Casimir inequalities for a spin-(½, 3/2, ½) Heisenberg strip with three sites and two octagons per cell

Each cell n ∈ ℤ has spins aₙ, bₙ and cₙ of lengths ½, 3/2 and ½ (ħ = 1), and

H = Σₙ [−2 (aₙ·bₙ + bₙ·cₙ₊₁ + cₙ·aₙ₊₂) + aₙ·cₙ].

Bound the ground-state energy per cell, e, in exact rationals by adding angular momenta.

Bounds and percentage ranges are rounded outwards (lower ends down, upper ends up), but a fraction's decimal after ≈ is rounded to the nearest. The gap and percentages come from the printed bounds.

Averaged over n, let x = ⟨aₙ·bₙ + bₙ·cₙ₊₁⟩/2, y = ⟨aₙ·cₙ⟩ and z = ⟨cₙ·aₙ₊₂⟩, so that e = −4x + y − 2z. A block here is two groups of spins, with one coupling inside each and one between them. The pairs in a group of total length A add up to [A(A + 1) − Σs(s + 1)]/2, and groups of lengths A ≥ B have a scalar product in [−B(A + 1), AB]. A block's lowest level, averaged over its images under the lattice's symmetries, is a linear inequality on the means, and a linear program combines these.

Single bonds give x ≤ 3/4, y ≥ −3/4 and z ≤ 1/4, so e ≥ −3 − 3/4 − 1/2 = −17/4 = −4.25. Such blocks of three, four, five or six gain nothing in x, y and z alone.

Bring in the uncoupled p = ⟨cₙ·aₙ₊₁⟩, q = ⟨aₙ·aₙ₊₁ + cₙ·cₙ₊₁⟩/2 and r = ⟨aₙ·cₙ₊₁⟩, which must cancel in the end:
- With a₁ + c₂ of length 0 or 1, −2 b₁·(a₁ + c₂) + 3 a₁·c₂ is at least 0 − 9/4 = −9/4 or −3 + 3/4 = −9/4, so −4x + 3r ≥ −9/4.
- (a₁ + c₁ + a₂)² ≥ 3/4 (spin ½ or more) puts its three pairs' sum at or above (3/4 − 3×3/4)/2, so y + p + q ≥ −3/4.
- With a₁ + c₁ of length 0 or 1, −2 c₂·(a₁ + c₁) + a₁·c₁ is at least 0 − 3/4 = −3/4 or −1 + 1/4 = −3/4, so y − 2q − 2r ≥ −3/4.
- With a₂ + a₃ of length 0 or 1, −2 c₁·(a₂ + a₃) + a₂·a₃ is at least 0 − 3/4 = −3/4 or −1 + 1/4 = −3/4, so −2z − 2p + q ≥ −3/4.
Then e = −(20/7)x + (2/7)(−4x + 3r) + (4/7)(y + p + q) + (3/7)(y − 2q − 2r) − (10/7)z + (2/7)(−2z − 2p + q) ≥ −15/7 − 9/14 − 3/7 − 9/28 − 5/14 − 3/14 = −115/28 ≈ −4.1071. An optimal point is x = 3/4, y = −17/28, z = 1/4, p = 1/28, q = −5/28, r = 1/4.

All two-group blocks of up to six among nine consecutive spins (ordered a₁, b₁, c₁, a₂, …), with 17 unknowns, give e ≥ −4.0641 from 13 inequalities, a separate certificate that is not printed. The uncoupled p, q and r were picked with hindsight, by trying subsets of the means in this program's certificate.

From above, take products of blocks in which two groups at full length are coupled to their least total spin. The projection theorem gives the moments, and a bond between blocks has their product. Periods of 1, 2 and 3 cells were searched.
- Single spins, repeated every three cells: point a₁, b₁, c₂ up and c₁, a₂, b₂, a₃, b₃, c₃ down. Then x = 3/4, y = (−2×1/4 + 1/4)/3 = −1/12 and z = 1/4, so e ≤ −43/12 ≈ −3.5833.
- Pairs: nothing lower was found.
- Up to five spins: nothing lower was found.

Numerically, locally translation-invariant density matrices on 9 spins certify e ≥ −3.717 (1 s for the best cluster tried), and a matrix-product state of bond dimension 32 certifies e ≤ −3.677 (3 s). The gap between the rational bounds −4.0641 (from all two-group blocks) and −43/12 is 0.481, about 13% of |e| ≈ 3.677. By the numerical bounds, the rational lower bound's own error is 72 to 81% of that gap.

The matrix-product state has x = 0.7423, y = −0.2267, z = 0.2409, p = −0.0900, q = −0.1349 and r = 0.2413 (uncertified). Its excess over −115/28 is the sum of each inequality's slack times its multiplier:

inequality | slack | multiplier | product
x ≤ 3/4 | 0.0077 | 20/7 | 0.0220
−4x + 3r ≥ −9/4 | 0.0047 | 2/7 | 0.0013
y + p + q ≥ −3/4 | 0.2984 | 4/7 | 0.1705
y − 2q − 2r ≥ −3/4 | 0.3105 | 3/7 | 0.1331
z ≤ 1/4 | 0.0091 | 10/7 | 0.0130
−2z − 2p + q ≥ −3/4 | 0.3133 | 2/7 | 0.0895

These products, from the rounded means, add up to 0.4294.